Finite-size gap criteria for a qutrit chain with a matrix-product ground state

On an infinite chain with the states |0⟩, |1⟩, |2⟩, Ω has amplitudes ⋯A(s₁)A(s₂)⋯, where
A(0) = [[1,1], [1,1]]
A(1) = [[2,−1], [−1,−1]]
A(2) = [[1,−2], [1,−2]]
In H = Σhᵢ, each h projects 2 adjacent sites on the kernel of their density matrix in Ω. Bound the bulk gap Δ.

All bounds are rounded outwards (lower ones down, upper ones up). The percentage width comes from the printed bounds, as does the percentage after “at least”, which is rounded down.

The entries of A(s₁)A(s₂) give the 2-site states that occur in Ω:
(1,1): 2|00⟩ + |01⟩ + 2|02⟩ + |10⟩ + 5|11⟩ + |12⟩ − |20⟩ + 4|21⟩ − |22⟩
(1,2): 2|00⟩ − 2|01⟩ − 4|02⟩ + |10⟩ − |11⟩ − 2|12⟩ − |20⟩ + |21⟩ + 2|22⟩
(2,1): 2|00⟩ + |01⟩ + 2|02⟩ − 2|10⟩ − |11⟩ − 2|12⟩ − |20⟩ + 4|21⟩ − |22⟩
(2,2): 2|00⟩ − 2|01⟩ − 4|02⟩ − 2|10⟩ + 2|11⟩ + 4|12⟩ − |20⟩ + |21⟩ + 2|22⟩
They span 4 of 9 dimensions. Products of length 2 span all 2×2 matrices and 3 sites have exactly 4 zero-energy states. So on any longer stretch those differ only by their end indices, and Ω is the infinite chain's only one. The range of h is the orthogonal complement, spanned by these vectors:
|01⟩ + |22⟩
|01⟩ − |02⟩ − |22⟩
|00⟩ + |01⟩ − |20⟩ − |21⟩
|00⟩ + |01⟩ + |10⟩ − |11⟩ + |12⟩
|00⟩ + 2|20⟩

H² is H plus anticommutators, and only those of overlapping terms can be negative. Projectors obey {h₁,h₂} ≥ −c(h₁ + h₂), where c² is the largest eigenvalue x < 1 of h₁h₂. Its distinct blocks with such an x above 0:
On the 27 states connected to |000⟩ h₁ and h₂ have ranks 15 and 15; x = 0.683
So c ≤ 0.827: H² ≥ (1 − 2c)H has coefficient −0.654 and fails.

Finite-size criteria. Let εₘ be the least nonzero level of m consecutive terms. Here ε₅ ≥ 0.1588, so for weights wⱼ the translates of (Σwⱼhⱼ)² sum to at least ε₅(Σwⱼ)²H/5, by Cauchy–Schwarz. That sum counts the products of terms n apart with weight qₙ = Σwⱼwⱼ₊ₙ. Compared with q₁H², it lacks only products of commuting terms, which are ≥ 0, and h² = h bounds its excess.
Knabe's flat weights: w = (1, 1, 1, 1, 1), q = (5, 4, 3, 2, 1), so 4H² + H ≥ (5²/5)·0.1588H, which is empty unless ε₅ > 1/5.
Gosset and Mozgunov's j(m + 1 − j): w = (5, 8, 9, 8, 5), q = (259, 224, 154, 80, 25), so 224H² + 35H ≥ (35²/5)·0.1588H, and Δ ≥ 0.0174.

The transfer map E(X) = ΣA(s)XA(s)ᵀ is [[6,−3,−3,6], [0,−3,0,6], [0,0,−3,6], [3,0,0,6]] on X₁₁,X₁₂,X₂₁,X₂₂. From (x + 3)(x − 9)(x² − 18) = 0 its top eigenvalue is λ = 9, with left eigenvector L = [[4,−1], [−1,4]] and right R = [[2,1], [1,2]]. The next in modulus is 4.24, so the correlation length is 1.33.

One site has density matrix [[4,−1,−2], [−1,6,2], [−2,2,4]]/14. A single mode Σₓe^(ikx)(Oₓ − ⟨O⟩)Ω is orthogonal to Ω, so Δ is at most its energy f/S, where f and S are the Fourier sums over all x of ⟨O₀†HOₓ⟩ and of the connected Cₓ = ⟨O₀†Oₓ⟩:
O | ⟨O⟩ | C₀, C₁, C₂ | f | k | S | Δ ≤
|0⟩⟨0| | 2/7 | 10/49, 20/441, −10/1323 | 18/77 + (38/297) cos k | 2π/3 | 400/2163 | 0.919
|0⟩⟨1| | −1/14 | 83/196, 5/1764, 155/5292 | 346/693 + (13/2079) cos k | 0 | 0.5137 | 0.985
|0⟩⟨2| | −1/7 | 13/49, 5/441, 8/1323 | 62/189 + (8/693) cos k | 0 | 319/1029 | 1.10
|1⟩⟨0| | −1/14 | 55/196, 5/1764, 155/5292 | 394/2079 + (13/2079) cos k | 0 | 0.371 | 0.528
|1⟩⟨1| | 3/7 | 12/49, −4/441, 44/1323 | 349/2079 + (1/297) cos k | π | 52/147 | 133/286
|1⟩⟨2| | 1/7 | 13/49, −11/882, 8/1323 | 52/189 | π | 46/147 | 182/207
|2⟩⟨0| | −1/7 | 13/49, 5/441, 8/1323 | 8/27 + (1/693) cos k | 0 | 319/1029 | 0.961
|2⟩⟨1| | 1/7 | 20/49, −11/882, 8/1323 | 1135/2079 + (109/2079) cos k | π | 67/147 | 798/737
|2⟩⟨2| | 2/7 | 10/49, −22/441, 32/1323 | 386/2079 + (4/231) cos k | π | 58/147 | 0.427
Optimizing a plane wave of one tensor B that replaces the A's on 1, 2, 3, 4, 5 sites (8, 24, 72, 216, 648 parameters, 2 s) gives Δ ≤ 0.144, 0.1357, 0.1353, 0.1352, 0.1352 at k = π.

The lower bounds from each length follow, except Knabe's, which is never positive. A semidefinite program also finds a γ for which H² − γH splits into positive m-term pieces and positive distant products, so Δ ≥ γ.
m | largest matrix | εₘ ≥ | Gosset–Mozgunov | unknowns in the program | γ | seconds
2 | 27 | 0.1736 | none | 15 | fails (≈ −0.15) | 0.01
3 | 81 | 0.1763 | none | 276 | 0.114 | 0.1
4 | 243 | 0.1573 | none | 3003 | 0.1316 | 7
5 | 729 | 0.1588 | 0.0174 | – | not run | 0.4

So 0.1316 ≤ Δ ≤ 0.1352, a width of 2.7% of the upper bound. The level ε₅ exceeds Δ by at least 17%.

Multiplying A(0) by t and rebuilding h gives these brackets, from γ on 3 terms and B on 4 sites:
t | correlation length | Δ
1/3 | 3.43 | 0 to 0.00354
1/2 | 2.76 | 0 to 0.0127
1 | 1.33 | 0.114 to 0.136
2 | 0.729 | 0.320 to 0.341
3 | 0.490 | 0.447 to 0.458